47 particles with the Coulomb repulsion 1/r in a periodic 2D cell

47 identical classical particles lie in a periodic cell of area 47, which is a square. They and their images interact by v(r) = 1/r, in a uniform neutralizing background. Enclose e₀, the least value of the energy per particle e.

Bounds, including those on the frustration, are rounded outwards (lower ones down, upper ones up) after allowing for numerical error, which can move even a round value. Gaps come from the printed bounds.

The edges are 6.856, 6.856, and the wave exp(2πik·x) with indices (n₁ n₂) has k² = q/47, where q = n₁² + n₂². Take Ewald's split v = s + w with s = erfc(√π r)/r, and let a hat denote the Fourier transform. Then e = b + ½ Σ s(r) + ½ Σ m ŵ(k). The first sum is over a particle's partners and images, averaged over particles, and the second over k ≠ 0, with m = |Σ exp(2πik·x)|²/2209. The constant is b = [−ŝ(0) − w(0)]/2 = −2. Both sums are nonnegative, so e₀ ≥ −2.0001.

A Bravais lattice fits if its reciprocal basis has integer indices with determinant ±47. The best found are:
basis | q | first three r (partners) | ½ Σ s | ½ Σ m ŵ | e, at most
(1 7) (7 2) | 50, 53 | 1.031 (2), 1.062 (2), 1.139 (2) | 0.02053 | 0.02053 | −1.95894
(4 5) (7 −3) | 41, 58 | 0.934 (2), 1.111 (2), 1.246 (2) | 0.0269 | 0.0269 | −1.9462
(1 6) (8 1) | 37, 65 | 0.887 (2), 1.176 (2), 1.255 (2) | 0.03354 | 0.03354 | −1.9329
(5 3) (4 −7) | 34, 65 | 0.851 (2), 1.176 (2), 1.437 (2) | 0.04193 | 0.04193 | −1.9161
None of 304 numerical descents beats the first.

Following Delsarte and Yudin, move a function g(x) = Σ g_k cos(2πk·x)/47 from the first sum to the second. Both stay nonnegative if g lies below s summed over images and g_k ≥ −ŵ(k), and the bound rises by [g₀ − g(0)]/2. Linear programs find g, and Taylor bounds on boxes prove the inequality. Gaps are relative to the 0.0411 between b and the upper bound. Unused waves have g_k = 0, so their ½ Σ m ŵ is dropped, which is listed for the best trial on the same scale. The relaxed (dual) optimum can give an unused wave an impossible m ≤ −0.002, and the first with k² < 5.5 is named.
q up to | waves | lower bound | gap | dropped | violated | seconds
13 | 44 | −1.9972 | 93% | 50% | m(4 0) = −0.25 | 0.1
29 | 96 | −1.9845 | 62% | 50% | m(4 4) = −0.40 | 0.2
52 | 168 | −1.9805 | 52% | 27% | m(8 1) = −0.11 | 0.5
104 | 332 | −1.96035 | 3.4% | under 0.1% | m(9 5) = −0.11 | 0.7
157 | 496 | −1.95990 | 2.3% | under 0.1% | m(10 8) = −0.071 | 1.1
234 | 748 | −1.95988 | 2.3% | under 0.1% | m(15 4) = −0.088 | 1.3
So −1.95988 ≤ e₀ ≤ −1.95894.

Some waves of the best certificate, with m averaged over those related by symmetry (uncertified; 0 means zero within the solvers' tolerance):
indices | number | q | k | ŵ | ŵ + g_k | m, relaxed | m, trial
(1 0) | 4 | 1 | 0.146 | 4.90 | 4.95 | 0 | 0
(1 1) | 4 | 2 | 0.206 | 2.93 | 2.98 | 0 | 0
(2 0) | 4 | 4 | 0.292 | 1.59 | 1.62 | 0 | 0
(5 3) | 8 | 34 | 0.851 | 0.0388 | 0.0203 | 0 | 0
(6 0) | 4 | 36 | 0.875 | 0.0323 | 0.0143 | 0 | 0
(6 1) | 8 | 37 | 0.887 | 0.0295 | 0.0122 | 0 | 0
(6 2) | 8 | 40 | 0.923 | 0.0225 | 0.00726 | 0 | 0
(5 4) | 8 | 41 | 0.934 | 0.0206 | 0.00574 | 0 | 0
(6 3) | 8 | 45 | 0.978 | 0.0145 | 0.0024 | 0 | 0
(7 0) | 4 | 49 | 1.021 | 0.0103 | 0.00010 | 0 | 0
(5 5) | 4 | 50 | 1.031 | 0.00943 | 0 | 0.053 | 0
(7 1) | 8 | 50 | 1.031 | 0.00943 | 0 | 0.063 | 0.25
(6 4) | 8 | 52 | 1.052 | 0.00796 | 0 | 0.16 | 0
(7 2) | 8 | 53 | 1.062 | 0.00732 | 0 | 0.27 | 0.25
(7 3) | 8 | 58 | 1.111 | 0.00483 | 0 | 0.061 | 0
(6 5) | 8 | 61 | 1.139 | 0.00377 | 0 | 0.11 | 0.25
(8 0) | 4 | 64 | 1.167 | 0.00295 | 0 | 0.14 | 0
(7 4) | 8 | 65 | 1.176 | 0.00272 | 0.00052 | 0 | 0
(8 1) | 8 | 65 | 1.176 | 0.00272 | 0.00014 | 0 | 0
(8 2) | 8 | 68 | 1.203 | 0.00214 | 0.00059 | 0 | 0
(9 8) | 8 | 145 | 1.756 | 6.09×10⁻⁶ | 0.00014 | 0 | 0.25
Over all waves, and from unrounded values, the trial's ½ Σ (ŵ + g_k) m is 15% of the gap, with 15% from (9 8), and its pairs' s − g is the rest.

The infinite triangular crystal has e = −1.960516. This cell provably frustrates it, by between 0.00063 and 0.0016 per particle.